The mixture A₁₀B₆ in a three-dimensional trap, with Gaussian forces

Ten bosons A of mass 1 and six bosons B of mass 6 move in ℝ³, each with p²/2m + ½mx² (ħ = ω = 1). A pair at distance r has V = 0 for AA, V = −0.3 exp(−r²) for AB and V = 0 for BB. E is the ground-state energy.

Bounds, including those on the pairs' levels, are rounded outwards (lower ones down, upper ones up). The gap and percentages come from the printed numbers.

The total mass is 10 + 36 = 46. Post's identity makes H − 3/2 a sum of pair terms ½wp² + ½kr² + V, with k = mm′/46 and w = (m + m′)²/(46mm′). Bazley's projection certifies their levels.
pair | number | k | w | √(wk) | first order | level ≥
AA | 45 | 1/46 | 2/23 | 0.04348 | 0.0652 + 0 | 0.0652
AB | 60 | 3/23 | 49/276 | 0.1522 | 0.2283 − 0.0941 | 0.1186
BB | 15 | 18/23 | 2/23 | 0.26087 | 0.3913 + 0 | 0.3913
So E ≥ 1.5 + 45 × 0.0652 + 60 × 0.1186 + 15 × 0.3913 = 17.4195.

The internal kinetic energy of A₁₀ and B₆ can be reshared, since any normalized mix of pᵢ − P/N, pⱼ − P′/N′ and two species' relative momentum is conjugate to r, with P and P′ their total momenta. A share s from N bosons of total mass M gives like pairs w = 4s/M, and n unlike pairs √w = Σ√(s(N − 1)²/Mn) + √((M + M′)²/46MM′n). A gives 0.13 (was 5/23) to AA and 0.87 (was 18/23) to AB; B gives 0.35 (was 5/23) to AB and 0.65 (was 18/23) to BB (0.22 s to optimize).
pair | w, rounded down | √(wk) | first order | level ≥
AA | 0.13 × 2/5 ≥ 0.052000 | 0.03362 | 0.0504 + 0 | 0.0504
AB | [√(0.87 × 27/200) + √(0.35 × 5/432) + √(23/10800)]² ≥ 0.20476 | 0.1634 | 0.2451 − 0.0887 | 0.1422
BB | 0.65 × 1/9 ≥ 0.072222 | 0.23774 | 0.3566 + 0 | 0.3566
Now E ≥ 1.5 + 45 × 0.0504 + 60 × 0.1422 + 15 × 0.3566 = 17.6490.

From above take exp(−½Σar²), with a = 0.023 for AA, 0.18 for AB and 0.79 for BB. A pair has ⟨r²⟩ = (3/2)R and ⟨exp(−r²)⟩ = (1 + R)^(−3/2), where R is its resistance in a network of conductances a. Modes within A have stiffness 10 × 0.023 + 6 × 0.18 = 1.31 and within B have stiffness 10 × 0.18 + 6 × 0.79 = 6.54. Energies are rounded up.
pair | R | (3/4)a(1/m + 1/m′) | (3/4)kR | ⟨V⟩ | all such pairs
AA | 2/1.31 ≈ 1.52672 | 0.034500 | 0.024893 | 0 | 2.672685
AB | (9/10)/1.31 + (5/6)/6.54 + 1/10.80 ≈ 0.907036 | 0.157500 | 0.088732 | −0.113915 | 7.939020
BB | 2/6.54 ≈ 0.30581 | 0.197500 | 0.179498 | 0 | 5.654970
With the centre of mass, E ≤ 17.7667.

So 17.6490 ≤ E ≤ 17.7667. The gap 0.1177 is 1.7% of the trial state's Σ|⟨V⟩| = 6.83, and resharing closed 66% of Post's. Gaussians of the unrounded widths overshoot the reshared levels by totals of 0.0017 for AA, 0.1156 for AB and 0.0003 for BB, leaving 0.0001 for the trial state's extra kinetic energy and rounding.

Changing only AB gives:
V for AB | A's share to AB | Post | reshared | upper
0.3 exp(−r²) | 0.67 | 28.747 | 28.863 | 29.126
−0.15 exp(−r²) | 0.83 | 20.941 | 20.989 | 21.034
−0.6 exp(−r²) | 0.923 | 9.127 | 10.044 | 10.321